Levels of a sum of two powers, bounded by its classical partition function

In the continuum in three dimensions, H = −∇² + V(r) (ħ = 1, mass ½), with V(r) = r² + 0.2r^(3/2). Bound the lowest level E for ℓ = 0, 1, 2, 6, 7, 8 and 9, from integrals of the Boltzmann factor e^(−tV). Errors, in brackets, are relative to the kinetic energy.

Bounds are rounded outwards (lower ones down, upper ones up). Errors come from the printed numbers.

Dividing out r^ℓ makes each of these levels a ground state in D = 3 + 2ℓ dimensions. There the classical partition function is Z = cJ/t^(D/2), with J = ∫r^(D−1) e^(−tV) dr and c = 2^(1−D)/Γ(D/2). Golden–Thompson gives e^(−tE) ≤ Z for every t (Symanzik's bound). One can instead bound the kinetic energy by the density's entropy (log-Sobolev), and then use Gibbs' variational principle. That raises the bound to E ≥ (D ln(e/2) − ln Z)/t, which is exact for an oscillator. For comparison, Hardy's inequality gives E ≥ min[V + 0.25(D − 2)²/r²]. From above, ψ = e^(−tV/2) has the energy ⟨V⟩ + 0.25t²⟨V′²⟩, where V′ = 0.3√r + 2r. Integrals are enclosed in interval arithmetic, and errors are measured from the middle of a validated node count's interval.

For ℓ = 0, D = 3, c = 1/(2√π) and 3.249802 < E < 3.249803, with a kinetic energy near 1.59.
- Hardy's inequality gives the minimum of V + 0.25/r², at r ≈ 0.68, so E ≥ 1.11 (135%).
- Symanzik, at t = 1.3: J ≈ 0.2306 and ln Z ≈ −3.126, so E ≥ 2.40 (53%).
- Log-Sobolev, at t = 0.94: J ≈ 0.3823429, so tE is at least about 0.920558 + 2.134136, and E ≥ 3.24967 (0.0083%).
- The trial state, at t = 0.94: ⟨V⟩ ≈ 1.656773 and ⟨V′²⟩ ≈ 7.2136828, so E ≤ 3.25028 (0.030%).

The log-Sobolev bound in the other sectors:
ℓ | c | t | J | ln Z | lower
1 | 1/(12√π) | 0.946 | 0.5313031 | −3.550912 | 5.37545 (0.0044%)
2 | 1/(120√π) | 0.95 | 1.238486 | −4.966440 | 7.48885 (0.0029%)
6 | 1/(17297280√π) | 0.958 | 547.72082 | −10.6108528 | 15.880631 (0.0011%)
7 | 1/(518918400√π) | 0.959 | 3896.5341 | −12.0159337 | 17.969167 (0.00088%)
8 | 1/(17643225600√π) | 0.96 | 31428.017 | −13.4227187 | 20.055127 (0.00075%)
9 | 1/(670442572800√π) | 0.961 | 283323.66 | −14.8315245 | 22.138848 (0.00066%)

The other two lower bounds, the trial state's upper bound, and the true level with its uncertified kinetic energy:
ℓ | Hardy | Symanzik | trial state | E between | ⟨T⟩
1 | 3.26 (80%) | 3.97 (53%) | 5.37597 (0.015%) | 5.375566 and 5.375567 | 2.64
2 | 5.38 (57%) | 5.53 (53%) | 7.48932 (0.0098%) | 7.488958 and 7.488959 | 3.68
6 | 13.80 (27%) | 11.73 (53%) | 15.88098 (0.0034%) | 15.8807138 and 15.8807139 | 7.83
7 | 15.89 (23%) | 13.27 (53%) | 17.96949 (0.0028%) | 17.9692448 and 17.9692449 | 8.87
8 | 17.97 (21%) | 14.81 (53%) | 20.05544 (0.0024%) | 20.0552011 and 20.0552012 | 9.90
9 | 20.0 (20%) | 16.3 (54%) | 22.13915 (0.0021%) | 22.1389201 and 22.1389202 | 10.9

Hardy beats Symanzik for ℓ = 6, 7, 8 and 9, but never beats log-Sobolev here.